Entropy of the six-colouring problem on the diamond lattice

The infinite diamond lattice has sites A and B in each cell (x,y,z). The bonds are A–B, A–B(−1,0,0), A–B(0,−1,0), A–B(0,0,−1) and their translates, where a bare letter means cell 0. Each site has one of the colours a, b, c, d, e, f, and δᵢⱼ is 1 for equal colours and 0 otherwise. The Boltzmann weight has a factor (1 − δᵢⱼ) for each bond. Z sums these weights on a box of N sites with free boundaries. Bound p = lim (ln Z)/N, the entropy per site.

Bounds are rounded outwards (lower ones down, upper ones up). Gaps and percentages come from the printed numbers.

Give the states a, b, c, d, e, f independent probabilities (0, 1/3, 1/3, 0, 1/3, 0) on A; (1/3, 0, 0, 1/3, 0, 1/3) on B, which breaks no exclusion. No state has an entropy above p, so p ≥ 1.0986.

Order the sites by z, then y, then x, then letter, and write the weight as a product of one factor W per site, which depends on that site and on a few earlier ones, its shield. Summing over the last site turns its W into a number R(shield), and so on backwards, so each site multiplies Z by between min R and max R. Moving a positive factor from some sites in one W to their translates in another leaves p unchanged, and can make R more even. Each site is numbered 0, and its shield 1, 2, … is the first k of its list, but always includes those before the semicolon, with which it interacts.
A: B(−1,0,0), B(0,−1,0), B(0,0,−1); B(1,−1,0), B(0,1,−1), B(1,0,−1), B(1,1,−1), B(2,−1,0)
B: A; B(1,−1,0), B(0,1,−1), B(1,0,−1), B(−1,0,0), B(1,1,−1), B(2,−1,0), B(0,2,−1)
Shield states are listed up to permuting the colours. States that break an exclusion within the shield cannot occur, and are left out.

With nothing moved, only the sites that interact with site 0 matter.
A: W = (1 − δ₀₁)(1 − δ₀₂)(1 − δ₀₃), so R(aaa) = 5, R(aab) = R(aba) = R(abb) = 4, R(abc) = 3.
B: W = (1 − δ₀₁), and R = 5 always.
Hence 3 × 5 ≤ e^(2p) ≤ 5 × 5, and 1.354 ≤ p ≤ 1.610.

At k = 2, move factors from 1,2 of A to 0,2 of B.
A: W = (1 − δ₀₁)(1 − δ₀₂)(1 − δ₀₃) · (3/4)^δ₁₂, so R(aaa) = 5×3/4 = 15/4, R(aab) = R(abc) = 4×3/4 = 3, R(aba) = R(abb) = 4.
B: W = (1 − δ₀₁) · (4/3)^δ₀₂, so R(aa) = 5, R(ab) = 4/3 + 4 = 16/3.
Hence 3 × 5 ≤ e^(2p) ≤ 4 × 16/3, and 1.354 ≤ p ≤ 1.531.

At k = 4, move factors from 1,2 of A to 0,2 of B; 1,3 of A to 0,4 of B; 2,3 of A to 0,3 of B and 1,2 of B to 0,4 of A.
A: W = (1 − δ₀₁)(1 − δ₀₂)(1 − δ₀₃) · (11/13)^(δ₁₂ + δ₁₃ + δ₂₃) · (25/26)^δ₀₄, so R(aaaa) = 5×0.6058 = 3.029, R(aaab) = 0.5825 + 4×0.6058 ≈ 3.006, R(aabc) = R(abac) = R(abbc) = 0.814 + 3×0.846 = 3.352, R(abca) = R(abcb) = R(abcc) = 3 = 3.000, R(abcd) = 0.962 + 2 = 2.962, and otherwise R = 3.385.
B: W = (1 − δ₀₁) · (13/11)^(δ₀₂ + δ₀₃ + δ₀₄) · (26/25)^δ₁₂, so R(aaaa) = 5.200, R(aaab) = R(aaba) = 5.389, R(aabb) = 5.613, R(aabc) = 5.578, R(abaa) = 1.182 + 4 = 5.182, R(abab) = R(abba) = 5.397, R(abac) = R(abca) = 5.364, R(abbb) = 1.651 + 4 = 5.651, R(abbc) = R(abcb) = R(abcc) = 5.579, R(abcd) = 5.545.
Hence, rounding outwards, 2.961 × 5.181 ≤ e^(2p) ≤ 3.385 × 5.651, and 1.365 ≤ p ≤ 1.476.

Next, arbitrary moved factors are optimized for each side separately, the lower one by a local search. The upper bound is then the Markov entropy decomposition, which replaces the entropy per site by that of a site given its shield. Gaps are relative to Δ ≈ 1.43, the midpoint of the best bounds.
k | shield states | p ≥ | p ≤ | gap/Δ | time
1 | 6 | 1.354 | 1.610 | 18% | 0.1 s
2 | 7 | 1.355 | 1.523 | 12% | 0.1 s
3 | 10 | 1.358 | 1.523 | 12% | 0.1 s
4 | 30 | 1.398 | 1.444 | 3.2% | 0.2 s
5 | 89 | 1.404 | 1.444 | 2.8% | 0.7 s
6 | 354 | 1.420 | 1.444 | 1.7% | 3 s
7 | 1,549 | 1.421 | 1.444 | 1.6% | 35 s
8 | 7,346 | 1.422 | 1.443 | 1.5% | 5 s

Adding B(1,−1,0) for A and B(1,0,−1) for B at k = 4 divides the gap by 3.6, while adding B(0,1,−1) for B at k = 3 removes 1.8% of it. The Bethe approximation, 1.4271, is not excluded by the bounds. At k = 6, the upper bound is 1.610 with nothing moved, no better with one-site factors, 1.460 with pairs and 1.444 with triples, as with all factors.